Two protons and four neutrons in the 0f7/2 shell with a schematic force: bounds on the lowest I = 10, T = 1 level

Two protons and four neutrons occupy one j = 7/2 orbit, a finite basis of 16 states. In MeV,
H = −2 n₀ + 2 n₁ − 3 n₂ + n₃ + 3 n₄ − 2 n₅ + 2 n₆,
where n_J counts the pairs of angular momentum J = 0, …, 7 (isospin 1 for even J, 0 for odd). Bound E, the lowest of the seven levels with total spin I = 10 and isospin T = 1.

Bounds are rounded outwards (lower ones down, upper ones up). Gaps and percentages come from the printed numbers.

⟨H⟩ depends only on the mean n_J ≥ 0, so minimizing it under any conditions that every state obeys bounds E from below. There are 6·5/2 = 15 pairs, so E ≥ 15·(−3) = −45. Written as a sum over pairs, T² fixes Y = n₀ + n₂ + n₄ + n₆ at T(T + 1)/2 + 3·6·4/8 = 10. Likewise I² fixes X = 2 n₁ + 6 n₂ + 12 n₃ + 20 n₄ + 30 n₅ + 42 n₆ + 56 n₇ at I(I + 1) + 6·4·j(j + 1) = 110 + 378 = 488. These sum rules give −9.45, at n₂ = 53/9, n₆ = 37/9 and n₇ = 5.

The square of the rank-k multipole operator (k = 2, …, 7) can't be negative. Recoupled into pairs, it is G_k = 6 + 2 Σ R_k(J) n_J ≥ 0, with R_k(J) = −8(−1)^J{7/2 7/2 J; 7/2 7/2 k} (a 6j symbol). The isovector one (k ≥ 1) is G′_k = 18 + 2 (Σ_(J even) − 3 Σ_(J odd)) R_k(J) n_J ≥ 0. The SO(5) quasi-spin Casimir gives n₀ = [(6 − v)(16 − v)/4 + t(t + 1) − 2]/8 at seniority v and reduced isospin t. State counting allows (v, t) = (4, 1), (4, 0) and (6, 1), with n₀ = 3/4, 1/2 and 0, so n₀ ≤ 3/4.

Of these 14 inequalities the minimum violates one. Each step imposes the violated one that raises the bound most. Bounds come from the unrounded minima.
1. G′₁ = 18 − (126 n₀ − 354 n₁ + 102 n₂ − 234 n₃ + 46 n₄ − 18 n₅ − 42 n₆ + 294 n₇)/63 is −12.1 there. Imposing G′₁ ≥ 0 gives E ≥ −6.49, at n₂ = 73/16, n₅ ≈ 1.84, n₆ = 87/16 and n₇ ≈ 3.16.
Now all 14 hold. The linear program's multipliers give a certificate, in which no term after the first is negative in this sector. Using Σ n_J = 15,
H = −1349/208 + (11/6) n₀ + (80/13) n₁ + (57/13) n₃ + (73/18) n₄ + (203/832) G′₁ + (757/312) (Y − 10) + (77/624) (X − 488) ≥ −1349/208.
Leaving out one group at a time, the linear program falls to −9.45 without the G′_k, and can spare seniority, the even-rank G_k or the odd-rank G_k.

Trial states in this sector bound E from above. One of greatest G₂, with n_J ≈ 0.35, 0.48, 2.24, 0.47, 2.17, 0.86, 5.24, 3.19, gives E ≤ 9.28. The best I = 10, T = 1 vector in 17 determinants (9 ms), with n_J ≈ 5×10⁻⁵, 0.13, 2.78, 0.55, 1.68, 1.69, 5.54, 2.63, gives E ≤ 5.21. The best vector's excess of 11.70 MeV over −6.49 comes from the certificate's terms (multiplier times value in the unrounded state), led by (73/18)·1.68 for n₄ (58%), (57/13)·0.550 for n₃ (21%), (203/832)·6.92 for G′₁ (14%) and (80/13)·0.127 for n₁ (7%).

For O of the form a†a†a† (T1) or a†a†a (T2), the three-body terms of O†O + OO† ≥ 0 cancel, which leaves 37 matrix conditions on the n_J, of size ≤ 8. Step 1 violates eleven, above all T2 at rank 1/2 and isospin 1/2. That one implies −88 n₀ − 95 n₁ + 6 n₂ + 161 n₃ + 122 n₄ − 15 n₅ − 63 n₆ + 50 n₇ ≥ 0, where step 1 has −185, and this cut alone gives −2.58. With all 37, a minimum (uncertified) has n_J ≈ 0.02, 0.00, 3.27, 0.40, 1.30, 1.82, 5.41, 2.78.
conditions | E ≥ | gap | time
sum rules | −9.45 | 229% | <1 ms
linear program | −6.49 | 183% | 2 ms
+ T1 | −2.84 | 126% | 30 ms
+ T2 | 1.61 | 56% | 50 ms
Gaps to the upper bound are shares of the 6.40 MeV of binding below 11.61, the mean energy of all T = 1 states. So 1.61 ≤ E ≤ 5.21 MeV, with the lower bound from the T2 row, whose own certificate isn't printed.

Nearby spins have these numbers of levels, two lower bounds and upper bound.
I | levels | linear program | + T1, T2 | E ≤
6 | 16 | −14.88 | −6.36 | −0.95
7 | 11 | −13.15 | −5.32 | 3.62
8 | 12 | −11.18 | −3.37 | 2.13
9 | 7 | −8.96 | −1.07 | 5.74
10 | 7 | −6.49 | 1.61 | 5.21
11 | 3 | −3.78 | 4.60 | 13.30
12 | 3 | −0.81 | 7.89 | 12.72
13 | 1 | 2.39 | 11.99 | 15.23
A further trial vector, of unrestricted spin, puts the lowest T = 1 level at or below −4.26. Run on all 15 possible spins, listed or not, the linear program leaves I ≤ 10 for it, the least bound among the rest being −3.78 at I = 11. Adding T1 and T2 leaves I ≤ 7, the least bound among the rest being −3.37 at I = 8.